Stability against breakup of charges (+3, +3, −2, −4) of masses (10, 10, 10, 1)

Four point charges move in continuous three-dimensional space, with H = Σ pᵢ²/2mᵢ + Σᵢ<ⱼ qᵢqⱼ/rᵢⱼ and ħ = 1. Particles 1 to 4 have charges +3, +3, −2, −4 and masses 10, 10, 10, 1. E is the bottom of the spectrum, at zero total momentum, with identical particles symmetric in space. Labels such as 13 name groups of particles. Is there a bound state, and by how much?

All bounds are rounded outwards (lower ones down, upper ones up). Percentages come from the printed numbers and, except the first trial function's, are rounded down.

By the HVZ theorem the continuum starts at the lowest breakup into two fragments. A trial energy proves binding only against lower bounds on those. A fragment with no attraction counts as 0, and a pair with attraction −g/r and ν = 1/mᵢ + 1/mⱼ has −g²/(2ν). Triples are bounded below by a verified local energy (Barta) or by their pairs. Upper bounds come from Gaussians or from their own breakups. Rounded outwards:
13, 23: g = 6, ν = 0.2, energy −90
14, 24: g = 12, ν = 1.1, energy [−65.455, −65.454]
123: [−90.131, −90.000], not shown to be below its pair 13
124: [−87.659, −87.492], at least 33% below its pair 14
134, 234: [−99.000, −98.740], at least 9.7% below its pair 13

The breakups, up to symmetry, are:
fragments | their charges | energy
13 + 24 | +1, −1 | [−155.455, −155.454]
134 + 2 | −3, +3 | [−99.000, −98.740]
123 + 4 | +4, −4 | [−90.131, −90.000]
124 + 3 | +2, −2 | [−87.659, −87.492]
12 + 34 | +6, −6 | 0
The lowest is 13 + 24. If the lowest breakup has oppositely charged fragments, their 1/r tail binds them. Here every breakup is of that type. So the system is bound whatever a trial function gives.

A first trial function is exp(−Σ aᵢⱼrᵢⱼ²), with a₁₃ = a₂₃ = 83, a₁₄ = a₂₄ = 20 and the rest zero. Its kinetic energy is (3/2)Σaν ≈ (3/2)(2 × 83 × 0.2 + 2 × 20 × 1.1) ≈ 115.8. Each ⟨1/r⟩ is √(8/(πΩ)), where Ω is the pair's resistance in a network of conductances aᵢⱼ: Ω₁₂ = 0.01942, Ω₁₃ = Ω₂₃ = 0.01088, Ω₁₄ = Ω₂₄ = 0.02985, Ω₃₄ = 0.03102. The potential energy is 9 × 11.45 − 12 × 15.30 − 24 × 9.236 + 8 × 9.060 ≈ −229.7. The total, about −113.9, is 27% short of −155.455.

Sums of such Gaussians, symmetrized and with every aᵢⱼ locally optimized as a random search adds terms, under a growing cap on their widths, give in ball arithmetic the upper bounds U. Margins are relative, and rounded down.
Gaussians | U | margin below −155.455 | seconds
1 | −135.0 | −13.2% | 0.01
3 | −153.9 | −1.01% | 0.04
8 | −160.8 | 3.43% | 0.2
20 | −163.071 | 4.89% | 0.9
60 | −163.582 | 5.22% | 2.5
200 | −163.622 | 5.25% | 12

U first passes −155.455 with eight Gaussians. The system is bound, by at least 8.16. A separate splitting of H into triples gives E ≥ −191.88, so the binding energy is at most 36.5.

In the last trial state (⟨1/r⟩ is rounded so as to raise the energy, and ⟨r⟩ is uncertified):
pairs | qᵢqⱼ | ⟨1/r⟩ | ⟨r⟩ | ⟨r⟩ of the pair alone
12 | +9 | 8.3447 | 0.151 | –
13, 23 | −6 | 19.159 | 0.0992 | 0.0500
14, 24 | −12 | 9.7497 | 0.152 | 0.138
34 | +8 | 7.6946 | 0.176 | –